16 strictly correlated electrons in a dome-shaped dot with a dome-shaped core

In the continuous plane, 16 electrons have a density ρ that is the sum of a part ∝ (1 − r²/4)² for r < 2, holding 4, and a part ∝ (1 − r²/100) for r < 10, holding 12. Pairs at distance d repel with w = 1/d. V is the least mean repulsion of any plan, a joint distribution of the 16 positions with density ρ.

Bounds on V and on integrals are rounded outwards (lower ones down, upper ones up), and percentages come from the printed numbers unless stated otherwise. The tangent's constant term is rounded down.

For a closed-form bound, project each position stereographically to a unit vector X in three dimensions, with r = 2.2 on the equator. Then 1/d = cc′/|X − X′| for c² = 4.4/(4.84 + r²). By its tangent in |X − X′|² near 1.45², 1/|X − X′| is at least 0.7064 + 0.328 X·X′. The pair sums are squares of Σc and ΣcX less self-terms, and a mean square is at least the squared mean. With ∫ρc ≥ 8.412, ∫ρc² ≤ 5.412 and |∫ρcX| ≥ 0.38, this gives V ≥ ½[0.7064(8.412² − 5.412) + 0.328(0.38² − 5.412)] ≥ 22.2.

Upper bounds. The mean number N(r) within r is 1, 2, … at r = 0.578, 0.857, 1.12, 1.42, 2.06, 2.95, 3.66, 4.28, 4.86, 5.41, 5.95, 6.50, 7.07, 7.69, 8.43. Cut ρ into 1600 thin annuli of equal weight, deal them into 100 equally likely configurations, optimize each one's angles and rotate it at random. Placing electrons at N(r) = t, 1 + t, 2 + t, … for 0 < t < 1 gives V ≤ 25.6544, the zigzag t, 2 − t, 2 + t, 4 − t, 4 + t, … gives 25.5680, and annealing the deal gives 25.5501 (8 s).

Lower bounds. Suppose w ≥ g = u(r) + u(r′) + Σ_{l≤L} K_l(r, r′) cos lθ at all radii and mutual angles θ, where each kernel K_l is positive semidefinite. Summed over all pairs and self-pairs, its term is a sum of squared multipole moments, which average at least those of ρ (zero for l > 0). So V ≥ 15∫ρu + ½∬ρρK₀ − ½Σ∫ρK_l(r, r). A semidefinite program finds g in 20 radial splines, and interval arithmetic checks it everywhere, lowering it slightly where needed. Gaps to the best plan are relative to its repulsion:
L | unknowns | V ≥ | gap | time | g at r = r′ = 4.3
0 | 210 | 19.6298 | 23% | 5 s | 0.116
1 | 420 | 23.8519 | 6.6% | 6 s | 0.163 + 0.067 cos θ
2 | 630 | 25.0130 | 2.1% | 6 s | 0.190 + 0.104 cos θ + 0.030 cos 2θ
3 | 840 | 25.3653 | 0.72% | 7 s | 0.206 + 0.128 cos θ + 0.048 cos 2θ + 0.014 cos 3θ
4 | 1050 | 25.4783 | 0.28% | 6 s | 0.216 + 0.142 cos θ + 0.059 cos 2θ + 0.022 cos 3θ + 0.006 cos 4θ
6 | 1470 | 25.5203 | 0.12% | 10 s | 0.221 + 0.151 cos θ + 0.066 cos 2θ + 0.028 cos 3θ + 0.010 cos 4θ + 0.003 cos 5θ
8 | 1890 | 25.5218 | 0.11% | 14 s | 0.221 + 0.150 cos θ + 0.066 cos 2θ + 0.027 cos 3θ + 0.010 cos 4θ + 0.003 cos 5θ + 0.001 cos 6θ
Terms of g under 0.0005 in size are left out.

So 25.5218 ≤ V ≤ 25.5501. What follows is uncertified. In the best plan, multipole fluctuations account for 5% of the unrounded gap (l = 0), 10% (l = 1), 6% (l = 2), 6% (l = 3), 3% (l = 4) and 3% (l = 6). The rest is any other l, w − g on the plan's pairs, and discretization.

The bound's derivative approximates the Kantorovich potential v = δV/δρ; a trap −v would balance the repulsion. The last three columns are averages over the best plan, for an electron at r and for the count within r:
r | N(r) | ρ | v − v(9.3) | r² × outward force | distance to nearest neighbour | count's variance
0.25 | 0.20 | 1.0 | 4.89 | 0.04 | 1.1 | 0.2
0.44 | 0.60 | 0.94 | 4.72 | 0.20 | 1.1 | 0.2
0.92 | 2.24 | 0.67 | 4.06 | 1.27 | 1.1 | 0.4
1.4 | 3.94 | 0.32 | 3.36 | 2.64 | 1.3 | 0.3
2.6 | 5.57 | 0.071 | 2.18 | 4.77 | 2.1 | 0.2
3.8 | 7.22 | 0.065 | 1.53 | 6.23 | 3.0 | 0.2
4.8 | 8.89 | 0.059 | 1.14 | 7.96 | 3.6 | 0.3
5.7 | 10.53 | 0.052 | 0.849 | 9.99 | 4.1 | 0.2
6.6 | 12.18 | 0.043 | 0.591 | 11.69 | 4.4 | 0.3
7.5 | 13.70 | 0.033 | 0.365 | 13.16 | 4.4 | 0.7
8.8 | 15.39 | 0.017 | 0.0922 | 14.50 | 5.0 | 0.2
9.3 | 15.78 | 0.010 | 0 | 14.83 | 5.1 | 0.2

How closely the rounded series for g follow w at r = r′ = 4.3 (rounded and not yet lowered, they can slightly exceed it):
θ | w | L = 1 | L = 2 | L = 4 | L = 8
15° | 0.891 | 0.228 | 0.316 | 0.423 | 0.448
30° | 0.449 | 0.221 | 0.295 | 0.365 | 0.375
45° | 0.304 | 0.210 | 0.264 | 0.295 | 0.296
60° | 0.233 | 0.197 | 0.227 | 0.233 | 0.234
75° | 0.191 | 0.180 | 0.191 | 0.189 | 0.191
90° | 0.164 | 0.163 | 0.160 | 0.163 | 0.164
105° | 0.147 | 0.146 | 0.137 | 0.147 | 0.146
120° | 0.134 | 0.130 | 0.123 | 0.135 | 0.135
150° | 0.120 | 0.105 | 0.115 | 0.120 | 0.121
180° | 0.116 | 0.096 | 0.116 | 0.117 | 0.118

Each program's dual is a relaxed pair distribution. In any plan 16 + 2⟨Σ_{i<j} cos lθ⟩ is a mean square, but these distributions need to keep it nonnegative only for l ≤ L:
l | L = 1 | L = 2 | L = 4 | L = 8 | plan
1 | 0.2 | 0.1 | 0.2 | 0.2 | 0.3
2 | −214 | 1.0 | 0.6 | 0.4 | 0.8
3 | 59 | −188 | 3 | 2.5 | 2.2
4 | 227 | 76 | 9 | 10 | 4
5 | −50 | 25 | −83 | 13 | 4
6 | −166 | 171 | 76 | 4 | 11